The transverse-field Ising model on a polyhedron of 10 triangles and 1 quadrilateral, at Γ = 3

With Pauli matrices on 8 sites, H = C − Γ Σ Xᵢ and C = Σ J ZᵢZⱼ over 17 bonds:
J = 1 on the path 1–2–…–8, 1–4, 1–5, 2–5, 2–8, 3–7, 3–8, 4–7, 5–7, 5–8, 6–8
Bound the lowest energy E₀.

Bounds are rounded outwards (lower ones down, upper ones up), and the values g(b) are rounded down before they are summed. Errors come from the printed bounds.

C is least, −7, in 6 configurations, such as {1,3,5,6} down, which frustrates 1–5, 2–8, 4–7, 5–6, 7–8. So −7 − 8×3 = −31 ≤ E₀ ≤ −24, the energy with every X = 1. Give each site half of its bonds' energy, of size at most ½Σ|J|. Xᵢ anticommutes with that, so E₀ ≥ −2×√(3² + 1.5²) − 3×√(3² + 2²) − 2×√(3² + 2.5²) − √(3² + 3²) ≥ −29.578. That ignores frustration. Sharing out only 0.6C, and bounding the rest by C's minimum, E₀ ≥ −0.4×7 − 2×√(3² + 0.9²) − 3×√(3² + 1.2²) − 2×√(3² + 1.5²) − √(3² + 1.8²) ≥ −28.965.

No off-diagonal element is positive, so E₀ ≥ min Hψ/ψ over configurations, for any ψ > 0 (Barta). Take ψ = r^(C/2) with r = 0.874. If flipping site i raises C by 2bᵢ, then Hψ/ψ = Σ g(bᵢ) with g(b) = −b/2 − 3×0.874ᵇ, which is at least −4.338 at b = 6, −4.03 at 5, −3.751 at 4, −3.503 at 3, −3.292 at 2, −3.122 at 1, −3 at 0, −2.933 at −1, −2.928 at −2, −2.994 at −3, −3.142 at −4, −3.383 at −5, −3.731 at −6. The worst configuration at each value of C:
C | configurations | down spins of the worst | Hψ/ψ
−7 | 6 | {1,3,5,6} | g(4) + 3g(2) + 4g(1) ≥ −26.115
−5 | 36 | {1,3,5} | 2g(4) + 2g(2) + g(1) + 3g(−1) ≥ −26.007
−3 | 52 | {3,5} | g(6) + g(4) + 2g(0) + 4g(−1) ≥ −25.821
−1 | 40 | {2,7} | g(5) + g(4) + g(0) + 3g(−1) + 2g(−2) ≥ −25.436
1 | 50 | {2,4} | 2g(4) + g(1) + g(0) + g(−2) + 3g(−3) ≥ −25.534
3 | 40 | {1,3} | g(4) + g(3) + 2g(0) + 3g(−3) + g(−4) ≥ −25.378
5 | 12 | {5} | g(6) + 2g(−1) + 2g(−2) + 2g(−3) + g(−4) ≥ −25.19
7 | 8 | {7} | g(5) + g(−1) + 2g(−2) + 2g(−3) + 2g(−4) ≥ −25.091
9 | 6 | {3} | g(4) + 2g(−2) + 4g(−3) + g(−6) ≥ −25.314
11 | 4 | {1} | g(3) + 2g(−2) + g(−3) + 2g(−4) + 2g(−5) ≥ −25.403
17 | 2 | {} | 2g(−3) + 3g(−4) + 2g(−5) + g(−6) ≥ −25.911
So Barta's bound is E₀ ≥ −26.115.

The eigenvector certifies −25.12761 ≤ E₀ ≤ −25.12760. It has mean X ≈ 0.96, and weight ≈ 0.064 on the 6 minima of C. Optimized Barta and Rayleigh bounds, with sizes counted after symmetry, and errors from that upper end relative to the 1.1276 that it gains below −24:
  log ψ ∝ C (1 parameter): −26.085 (85%) and −25.111 (1.5%)
  a weight per bond (10 parameters): −25.809 (60%) and −25.115 (1.1%)
  + ZᵢZⱼ at distance 2 (18 parameters): −25.208 (7.1%) and −25.12745 (0.013%)
  + any function of each bᵢ (31 parameters): −25.141 (1.2%) and −25.12759 (<0.01%)
Minimizing ⟨H⟩ subject only to ⟨O†O⟩ ≥ 0 needs no enumeration. It gives −25.162 (3.1%; 60 moments) with O spanned by 1 and single Paulis, −25.162 (3.1%; 148 moments) with bond ZZ too and −25.12785 (0.022%; 915 moments, 0.6 s) with all bond strings.

The two simple lower bounds at other fields, each retuned, with wC shared out among the sites and the rest bounded by C's minimum:
Γ | w | anticommutation ≥ | r | Barta ≥ | E₀ ≤
0.25 | 0.05 | −8.84 | 0.573 | −7.85 | −7.28
1 | 0.2 | −14.33 | 0.746 | −11.97 | −10.62
10 | 1 | −81.88 | 0.9542 | −80.78 | −80.39